Casimir bounds for Fe₆Cr₂ as a triangular trapezohedron

Sites 1…6 are Fe³⁺ (s = 5/2); sites 7, 8 are Cr³⁺ (s = 3/2). H = Σ J Sᵢ·Sⱼ over 12 bonds (model values, cm⁻¹):
J = 12 on 1–7, 2–8, 3–7, 4–8, 5–7, 6–8
J = 10 on 1–2, 1–6, 2–3, 3–4, 4–5, 5–6
Bound E₀, the lowest of its 746,496 energies, by splitting H into solvable pieces.

Bounds are rounded outwards (lower ones down, upper ones up). Gaps, the slack and its shares come from the printed numbers.

If H is a sum of pieces, E₀ is at least the sum of their lowest eigenvalues. S(A) sums the spins on the sites A, so S(A)² = Σ s(s+1) + 2Σ Sᵢ·Sⱼ. Two such spins of sizes a and b, coupled to c (written a ⊗ b → c), have S(A)·S(B) = [c(c+1) − a(a+1) − b(b+1)]/2. Images are under the 12 symmetries generated by (2 6)(3 5) and (1 2 3 4 5 6)(7 8).

Minimizing each bond, E₀ ≥ −6×10×(5/2)×(5/2 + 1) − 6×12×(3/2)×(5/2 + 1) = −903. That would need S₁·S(2,6,7) = −2×8.75 − 5.25 = −22.75, below its minimum −18.75.

A star is a site with some of its neighbours. A linear program shares the couplings among stars:
  5 S₁·S(2,6,7) ≥ −5×(5/2)×(13/2 + 1) = −93.75; likewise S₂·S(1,3,8), S₃·S(2,4,7), S₄·S(3,5,8), S₅·S(4,6,7) and S₆·S(1,5,8)
  7 S₇·S(1,3,5) ≥ −7×(3/2)×(15/2 + 1) = −89.25; likewise S₈·S(2,4,6)
Pairs in several pieces get their full J: 2×5 = 10 on 1–2; 7 + 5 = 12 on 1–7 (and pairs equivalent by symmetry). So E₀ ≥ −6×93.75 − 2×89.25 = −741. Bicliques such as S(1,3)·S(2,7) gain nothing.

Any state's mean energy bounds E₀ from above. A collinear state with 2, 4, 6, 7 down satisfies every bond and gives −6×62.5 − 6×45 = −645. In a coupled state Sᵢ acts as gᵢS(A) (projection theorem), with g = 1 at first. Joining A to B adds the energy K times the product S(A)·S(B), where K = Σ J gᵢgⱼ over the bonds between them:
  Align S(1,3,5) to 15/2: g = 1/3.
  Align S(2,4,6) to 15/2: g = 1/3.
  S(1,3,5) with S₇, 15/2 ⊗ 3/2 → 6: product (42 − 63.75 − 3.75)/2 = −12.75, K = 3×12×(1/3) = 12, energy −153; g scales by (63.75 − 12.75)/42 = 17/14 and −3/14.
  S(1,3,5,7) with S₈, 6 ⊗ 3/2 → 15/2: product (63.75 − 42 − 3.75)/2 = 9, K = 0, energy 0; g scales by (42 + 9)/63.75 = 4/5 and 1/5.
  S(1,3,5,7,8) with S(2,4,6), 15/2 ⊗ 15/2 → 0: product (0 − 63.75 − 63.75)/2 = −63.75, K = 6×10×(34/105)×(1/3) + 3×12×(1/5)×(1/3) = 932/105, energy −3961/7.
So E₀ ≤ −153 − 3961/7 = −5032/7, with S = 0.

method | certified E₀ | relative gap to −729.68
12 bonds | ≥ −903.00 | 24%
+ 32 stars | ≥ −741.00 | 1.6%
+ 6 bicliques | ≥ −741.00 | 1.6%
+ mixtures of S(A)², S(B)², S(A)·S(B) (<0.1 s) | ≥ −741.00 | 1.6%
SDP, ⟨O†O⟩ ≥ 0 for O linear in the spins (6 moments, <0.1 s) | ≥ −937.44 | 28%
SDP, O quadratic (59 moments, <0.1 s) | ≥ −730.40 | 0.099%
collinear | ≤ −645.00 | 12%
coupled | ≤ −718.85 | 1.5%
matrix-product state (80 multiplets kept, S = 0, 0.5 s) | ≤ −729.68 | 0

Uncertified ⟨Sᵢ·Sⱼ⟩, averaged over images, in the matrix-product state (coupled state in brackets): −7.12 (−6.88) on 1–2, −4.20 (−4.25) on 1–7. The last split's slack, −729.68 + 741 = 11.32, divides among its pieces by how far their means in that state (from unrounded correlations) exceed their minima:
piece | mean | minimum | share with images
5 S₁·S(2,6,7) | −92.2 | −93.75 | 82%
7 S₇·S(1,3,5) | −88.25 | −89.25 | 18%